Cutting the anion of benzofuran into fragments: lower bounds in the Hubbard model

The neutral parent is C₈H₆O, with the SMILES c1ccc2occc2c1. Its nine heavy atoms, numbered in that order, have one π orbital each, and the 10 bonds are 1–2–…–9, 1–9 and 4–8. The Hamiltonian is H = −t Σ hᵢⱼ + Σ εᵢnᵢ + U Σ nᵢ↑nᵢ↓, where hᵢⱼ = Σσ (c†ᵢσ cⱼσ + h.c.) hops along a bond. Here t = 1 and U = 4, so energies are in units of t. The site energy εᵢ is −4 on oxygen 5, and 0 elsewhere.

We bound E₀, the lowest energy of this finite lattice model with 11 π electrons, using interacting pieces of at most six atoms.

Bounds are rounded outwards (lower ones down, upper ones up). Gaps and percentages come from the printed numbers.

From above, the best determinant found gives −5.001 and a Lanczos vector of spin 1/2 over 10,584 determinants gives E₀ ≤ −6.165, with a hopping energy of −9.01. For a lower bound, put xᵢ = nᵢ − 1 and qᵢ = xᵢ²/2. Since Σxᵢ = 2, the on-site terms equal 4Σqᵢ − 4x₅, and any multiple μ(Σxᵢ − 2) can be subtracted. If H is cut into pieces, E₀ is at least the sum of their lowest eigenvalues, each taken over all electron numbers N and spins S (Anderson's bound).

Start with the bonds. Each term is shared equally among those of the 10 pieces that contain it. Here μ = 2.4, which leaves a constant of 4.8. Like pieces share a row.

piece | how many | N, S | energy ≥
−h₁₂ + 2(q₁ + q₂) − 1.2(x₁ + x₂) | 4 | 2, 0 | −1.237
−h₃₄ + 2q₃ + (4/3)q₄ − 1.2x₃ − 0.8x₄ | 3 | 2, 0 | −1.350
−h₄₅ + (4/3)q₄ + 2q₅ − 0.8x₄ − 3.2x₅ | 1 | 3, 1/2 | −2.605
−h₄₈ + (4/3)(q₄ + q₈) − 0.8(x₄ + x₈) | 1 | 2, 0 | −1.442
−h₅₆ + 2(q₅ + q₆) − 3.2x₅ − 1.2x₆ | 1 | 3, 1/2 | −2.615

So E₀ ≥ 4.8 − 4×1.237 − 3×1.350 − 2.605 − 1.442 − 2.615 = −10.860. The pieces' ground states disagree: ⟨q₄⟩ is 0.070 in {4, 5} but 0.171 in {4, 8} (the trial state has 0.147). Moving a little of a term to the piece where it contributes the higher energy raises the sum.

The next table tunes the shares, then adds a free-electron piece that spans the whole graph (its minimum is −Σ|one-electron levels|), and then lets overlapping pieces trade terms Sᵢ·Sⱼ, xᵢxⱼ and longer hops that cancel in the sum. Each entry has its own tuned μ.

pieces | how many | atoms in each | equal | tuned | free piece | trades | gap/hopping energy | seconds
bonds | 10 | 2 | −10.784 | −10.412 | −8.733 | −8.733 | 29% | 2.6
stars (an atom and its neighbours) | 9 | 3–4 | −8.232 | −7.649 | −7.548 | −7.116 | 11% | 6.6
connected triples | 13 | 3 | −8.819 | −8.045 | −7.784 | −7.332 | 13% | 6.7
pentagons and hexagons | 2 | 5–6 | −6.782 | −6.633 | −6.633 | −6.597 | 4.8% | 12
connected sets of four | 19 | 4 | −8.230 | −7.199 | −7.199 | −6.922 | 8.4% | 19
bonds with all their neighbours | 10 | 4–6 | −7.834 | −7.023 | −7.023 | −6.774 | 6.8% | 28

For the pentagons and hexagons, the three steps remove 24%, 0% and 6% of the equal shares' gap.

Here is a whole certificate on the pentagons and hexagons, with the shares from the column “trades” rounded. Here μ = 1.47, which leaves a constant of 2.94. A piece's slack is its mean in the trial state less its bound.

piece | copies | N, S | energy ≥ | slack
−(h₁₂ + h₂₃) − 0.02(h₁₄ + h₂₄) − 0.03h₁₈ − 1.01h₁₉ − 0.04h₂₈ − 0.01h₂₉ − 0.98h₃₄ + 0.04h₃₈ + 0.01h₃₉ − 0.66h₄₈ + 0.06h₄₉ − 0.89h₈₉ + 4(q₁ + q₂ + q₃ + q₉) + 2.87q₄ + 1.87q₈ − 1.47(x₁ + x₂ + x₃) − 0.79x₄ − 0.55x₈ − 1.45x₉ − 0.23x₄x₈ + 0.15S₄·S₈ | 1 | 7, 1/2 | −3.631 | 0.166
−0.99h₄₅ − 0.04h₄₆ + 0.05h₄₇ − 0.21h₄₈ − h₅₆ + 0.02h₅₈ − 0.98h₆₇ − 0.08h₆₈ − 0.89h₇₈ + 1.13q₄ + 4(q₅ + q₆ + q₇) + 2.13q₈ − 0.58x₄ − 5.47x₅ − 1.48x₆ − 1.5x₇ − 0.79x₈ + 0.23x₄x₈ − 0.15S₄·S₈ | 1 | 7, 1/2 | −5.410 | 0.193
0.02(h₁₄ + h₂₄) + 0.03h₁₈ + 0.01(h₁₉ + h₂₉) + 0.04(h₂₈ + h₄₆) − 0.02(h₃₄ + h₅₈ + h₆₇) − 0.04h₃₈ − 0.01(h₃₉ + h₄₅) − 0.05h₄₇ − 0.13h₄₈ − 0.06h₄₉ + 0.08h₆₈ − 0.11(h₇₈ + h₈₉) − 0.1x₄ + 0.01x₆ + 0.03x₇ − 0.13x₈ − 0.02x₉ | 1 | free | −0.537 | 0.113

So E₀ ≥ 2.94 − 3.631 − 5.410 − 0.537 = −6.638. The slacks add up to 0.472, which is this certificate's gap up to rounding, and 41% of that lies in the piece on {4, 5, 6, 7, 8}. The best entry in the table of all the cuts gives −6.597 ≤ E₀ ≤ −6.165.